A ground-state bootstrap for a spin-½ chain with XXX, YY and Z terms

Each site n ∈ ℤ has a spin ½, with Pauli matrices Xₙ, Yₙ, Zₙ, and

H = Σₙ [XₙXₙ₊₁Xₙ₊₂ − YₙYₙ₊₁ − 1.5 Zₙ].

Without a trial state, bound ⟨Zₙ⟩ and the energy per site, e, in every translation-invariant ground state.

Bounds are rounded outwards (lower ones down, upper ones up). Widths and percentages come from the printed bounds.

A ground state is stationary and no local operator A can lower its energy, so ⟨[H, A]⟩ = 0 and ⟨A†[H, A]⟩ ≥ 0. Here

[H, Xₙ] = 2i(−1.5Yₙ + Yₙ₋₁Zₙ + ZₙYₙ₊₁),
[H, Yₙ] = 2i(1.5Xₙ + Xₙ₋₂Xₙ₋₁Zₙ + Xₙ₋₁ZₙXₙ₊₁ + ZₙXₙ₊₁Xₙ₊₂),
[H, Zₙ] = 2i(−Yₙ₋₁Xₙ − XₙYₙ₊₁ − Xₙ₋₂Xₙ₋₁Yₙ − Xₙ₋₁YₙXₙ₊₁ − YₙXₙ₊₁Xₙ₊₂).

A semidefinite program over locally translation-invariant density matrices on four spins gives only ⟨Zₙ⟩ ≥ −1. Each line adds one equation, or the real part of one inequality, rescaled and with its strings translated to the origin. It was picked for its gain and brevity, from up to 12 violated ones tried at that step. Its value at the previous optimum and the program's new bound follow.
- A = X₁X₂ + iX₁Y₂ − Y₁Y₂: ⟨15Z₁ + 4Y₁Y₂ − 6Z₁Z₂ − 5X₁X₂X₃ − 2Y₁Y₂Z₃ + 2Z₁X₂X₃X₄⟩ ≥ 6 (was −21.00), and now ⟨Zₙ⟩ ≥ −0.218.
- A = X₁ + 2X₂ + 2iY₂: ⟨31Z₁ − 6X₁X₂ + 14Y₁Y₂ − 4Z₁X₂ − 8Z₁Z₂ − 4X₁Z₃ − 24X₁X₂X₃ + 4Y₁Z₂Y₃ − 4X₁Z₂X₃X₄⟩ ≥ 24 (was 11.49), and now ⟨Zₙ⟩ ≥ −0.132.
- A = 2X₂ + iY₂ − iY₁Z₂: ⟨20Z₁ + 3X₁X₂ − 2X₁Z₂ + 23Y₁Y₂ − 8Y₁Y₃ − 2Z₁X₃ − 10X₁X₂X₃ + 2Y₁Z₂Y₃ + 2X₁X₂Z₃X₄⟩ ≥ 20 (was 14.26), and now ⟨Zₙ⟩ ≥ −0.027.
- A = Y₁: ⟨3X₁ + 2X₁X₂Z₃ + 2X₁Z₂X₃ + 2Z₁X₂X₃⟩ = 0 (was −1.12), and now ⟨Zₙ⟩ ≥ −0.017.

Starting afresh from ⟨Zₙ⟩ ≤ 1:
- A = X₁Y₂: ⟨2Z₁ + 3X₁X₂ − 3Y₁Y₂ + 2Z₁X₂ + 2X₁Z₃ + 2Y₁Z₂Y₃ + 2X₁Z₂X₃X₄⟩ = 0 (was 2.00), and now ⟨Zₙ⟩ ≤ 0.947.
- A = Y₁: ⟨3X₁ + 2X₁X₂Z₃ + 2X₁Z₂X₃ + 2Z₁X₂X₃⟩ = 0 (was −0.91), and now ⟨Zₙ⟩ ≤ 0.908.
- A = Z₁Y₂: ⟨2X₁ − 3Z₁X₂ + 2Y₁X₂Y₃ + 2X₁X₂Y₃Y₄ − 2Z₁Z₂X₃X₄⟩ = 0 (was 0.58), and now ⟨Zₙ⟩ ≤ 0.888.
- A = X₁Y₂X₃: ⟨2Z₁ + 2X₁Z₃ + 2Z₁X₃ + 3X₁X₂X₃ − 3X₁Y₂Y₃ − 3Y₁Y₂X₃ + 2X₁Z₂X₄ + 2X₁Z₃X₄ + 2X₁Y₂Z₃Y₄ + 2Y₁Z₂Y₃X₄⟩ = 0 (was 1.91), and now ⟨Zₙ⟩ ≤ 0.865.

Starting afresh from e ≤ 1.877:
- A = X₁X₂ + 2iX₁Y₂ − Y₁Y₂: ⟨12Z₁ + 5Y₁Y₂ − 6Z₁Z₂ − 7X₁X₂X₃ − 2Y₁Y₂Z₃ + 2Z₁X₂X₃X₄⟩ ≥ 6 (was −18.51), and now e ≤ 0.107.
- A = 2X₂ + 2iY₂ + iZ₁Y₂: ⟨15Z₁ + 8X₁X₂ + 20Y₁Y₂ + 12Z₁Z₂ − 28X₁X₂X₃ − 8Z₁X₂X₃X₄⟩ ≥ 24 (was −16.24), and now e ≤ −0.610.
- A = X₁ + 2X₂ + iY₂: ⟨20Z₁ − 3X₁X₂ + 17Y₁Y₂ − 2Z₁X₂ − 8Z₁Z₂ − 2X₁Z₃ − 6X₁X₂X₃ + 2Y₁Z₂Y₃ − 2X₁Z₂X₃X₄⟩ ≥ 12 (was −0.27), and now e ≤ −0.791.

The state may be averaged over complex conjugation and over the Pauli strings that commute with H, which settles many equations. With the remaining ones that fit the window (for single strings A within it), and the inequalities of all A on k adjacent spins, the bounds are as follows. Widths are those of e, relative to the estimate |e| ≈ 1.88011 from the trial state below.

spins | k | equations | ⟨Zₙ⟩ | e | width / |e| | time
3 | 1 | 1 | −0.367 to 1 | −2.267 to −1.136 | 60% | 0.06 s
4 | 2 | 6 | 0.092 to 0.843 | −1.924 to −1.369 | 30% | 0.1 s
5 | 3 | 28 | 0.287 to 0.740 | −1.9020 to −1.442 | 24% | 2 s
6 | 3 | 120 | 0.357 to 0.727 | −1.9020 to −1.451 | 24% | 31 s

A matrix-product state of bond dimension 32 has ⟨Zₙ⟩ = 0.7054 and proves e ≤ −1.88011. On five spins:

conditions | ⟨Zₙ⟩
equations only | −0.752 to 0.750
equations, k = 1 | 0.061 to 0.750
equations, k = 2 | 0.180 to 0.749
equations, k = 3 | 0.287 to 0.740
e ≤ −1.88011 only | 0.543 to 0.789
equations, k = 3, e ≤ −1.88011 | 0.637 to 0.715

The interval from commutators, of width 0.453, is 1.8 times wider than the one from the trial energy, of width 0.246. On five spins positivity alone gives e ≥ −1.9027, and commutators raise that to −1.9020, closing about 3% of its gap to −1.88011. Without a trial state, the best bounds are 0.357 ≤ ⟨Zₙ⟩ ≤ 0.727 and −1.9020 ≤ e ≤ −1.451. They come from the first table's row for six spins. The programs' certificates are not printed.